Quantum Max Cut on a graph with 10 vertices and 13 edges

On 10 qubits, hᵢⱼ = (1 − SWAPᵢⱼ)/2 projects on a singlet. Bound the top eigenvalue λ of Σ hᵢⱼ over the 13 edges 1–2, 1–5, 2–3, 3–4, 4–5, 4–6, 4–10, 5–6, 6–7, 6–10, 7–8, 8–9, 9–10.

Bounds are rounded outwards (lower ones down, upper ones up). Percentages come from the printed bounds, and the share of λ that the matching achieves is rounded down.

Any state's score bounds λ from below. A maximum cut, {1,3,6,8,10} | {2,4,5,7,9}, misses 4–5, 6–10, and scores 11/2 as a product state. Singlets on the matching 1–5, 2–3, 4–10, 6–7, 8–9 leave 1/4 on the other edges, and score 5 + 8/4 = 7.

From above, a star of d edges has Σh ≤ (d+1)/2, so the positive parts of 2⟨h⟩ − 1 form a fractional matching. Its dual, yᵢ + yⱼ ≥ 1 with y = 1/2 on every vertex, gives λ ≤ (13 + 5)/2 = 9.

Squares of Hermitian operators are nonnegative, and expand by h² = h and {hᵢⱼ, hᵢₖ} = (hᵢⱼ + hᵢₖ − hⱼₖ)/2. Images are under (1 9)(2 8)(3 7)(4 6)(5 10).
  (3 − 2(h₁,₂ + h₁,₅))² = 9 − 6(h₁,₂ + h₁,₅) − 2h₂,₅, weight 18, 2 images
  (3 − 2(h₁,₂ + h₂,₃))² = 9 − 6(h₁,₂ + h₂,₃) − 2h₁,₃, weight 18, 2 images
  (3 − 2(h₂,₃ + h₃,₄))² = 9 − 6(h₂,₃ + h₃,₄) − 2h₂,₄, weight 18, 2 images
  (9 − 4(h₃,₄ + h₄,₅ + h₄,₁₀) − 3h₄,₆)² = 81 − 34(h₃,₄ + h₄,₅ + h₄,₁₀) − 27h₄,₆ − 8(h₃,₅ + h₃,₁₀ + h₅,₁₀) − 6(h₃,₆ + h₅,₆ + h₆,₁₀), weight 3, 2 images
  (10 − 6h₁,₅ − 5(h₄,₅ + h₅,₆))² = 100 − 54h₁,₅ − 47.5(h₄,₅ + h₅,₆) − 15(h₁,₄ + h₁,₆) − 12.5h₄,₆, weight 2, 2 images
The weighted sum is ≥ 0, with constant 2×18×9 + 2×18×9 + 2×18×9 + 2×3×81 + 2×2×100 = 1858. Dropping non-edges, each coefficient of −h should reach 216:
  1–2, 8–9: 2×18×6 = 216
  1–5, 9–10: 18×6 + 2×54 = 216
  2–3, 7–8: 2×18×6 = 216
  3–4, 6–7: 18×6 + 3×34 = 210, short by 6 each
  4–5, 6–10: 3×34 + 3×6 + 2×47.5 = 215, short by 1 each
  4–6: 2×3×27 + 2×2×12.5 = 212, short by 4
  4–10, 5–6: 3×34 + 3×6 + 2×47.5 = 215, short by 1 each
Since h ≤ 1, λ ≤ (1858 + 20)/216 < 8.6945.

Diagonalization certifies 7.75532 ≤ λ ≤ 7.75533. Measured from the lower end, the stars are 16% off and these squares 12%. At level k of a hierarchy, a semidefinite program finds the best sum of squares of degree-k polynomials in Paulis or swaps:
  Pauli level 1 (25 moments): λ ≤ 10.5147, 36% off
  swap level 1 (355 moments, 0.1 s): λ ≤ 7.9591, 2.6% off
  Pauli level 2 (355 moments, 0.2 s): λ ≤ 7.7938, 0.50% off
  swap level 1 plus products of two edges (925 moments, 0.8 s): λ ≤ 7.75533, <0.001% off

Uncertified ⟨h⟩ at swap level 1 (in brackets, the top eigenstate), for one edge of each symmetry class: 0.66 (0.64) on 1–2, 0.73 (0.75) on 1–5, 0.72 (0.74) on 2–3, 0.66 (0.64) on 3–4, 0.37 (0.22) on 4–5, 0.38 (0.46) on 4–6, 0.65 (0.66) on 4–10. The relaxation puts 4.044 on the 10 pairs within {1…5}, where a total spin ≥ 1/2 allows (5 − 1)(5 + 3)/8 = 4. That constraint with its symmetry images gives 7.9495, closing 5% of the gap. Summed before rounding, the relaxation puts 3.141 on 1–2, 1–5, 2–3, 3–4, 4–5, whose top eigenvalue is ≈ 3.118. That constraint with its symmetry images gives 7.9568, closing 1% of the gap.

Total spin 5 scores 0. For each lower total spin S, the top eigenvalue, and its bound from swap level 1 with ⟨hS²⟩ = S(S+1)⟨h⟩ imposed:
  S = 4, irrep [9,1], dimension 10 − 1 = 9: 2.667; bound 2.711
  S = 3, irrep [8,2], dimension 45 − 10 = 35: 4.604; bound 4.883
  S = 2, irrep [7,3], dimension 120 − 45 = 75: 6.220; bound 6.601
  S = 1, irrep [6,4], dimension 210 − 120 = 90: 7.374; bound 7.662
  S = 0, irrep [5,5], dimension 252 − 210 = 42: 7.755; bound 7.906
Only S = 0 has a bound reaching λ.

By the printed squares alone, the matching achieves 7/8.6945 ≥ 80.5% of λ.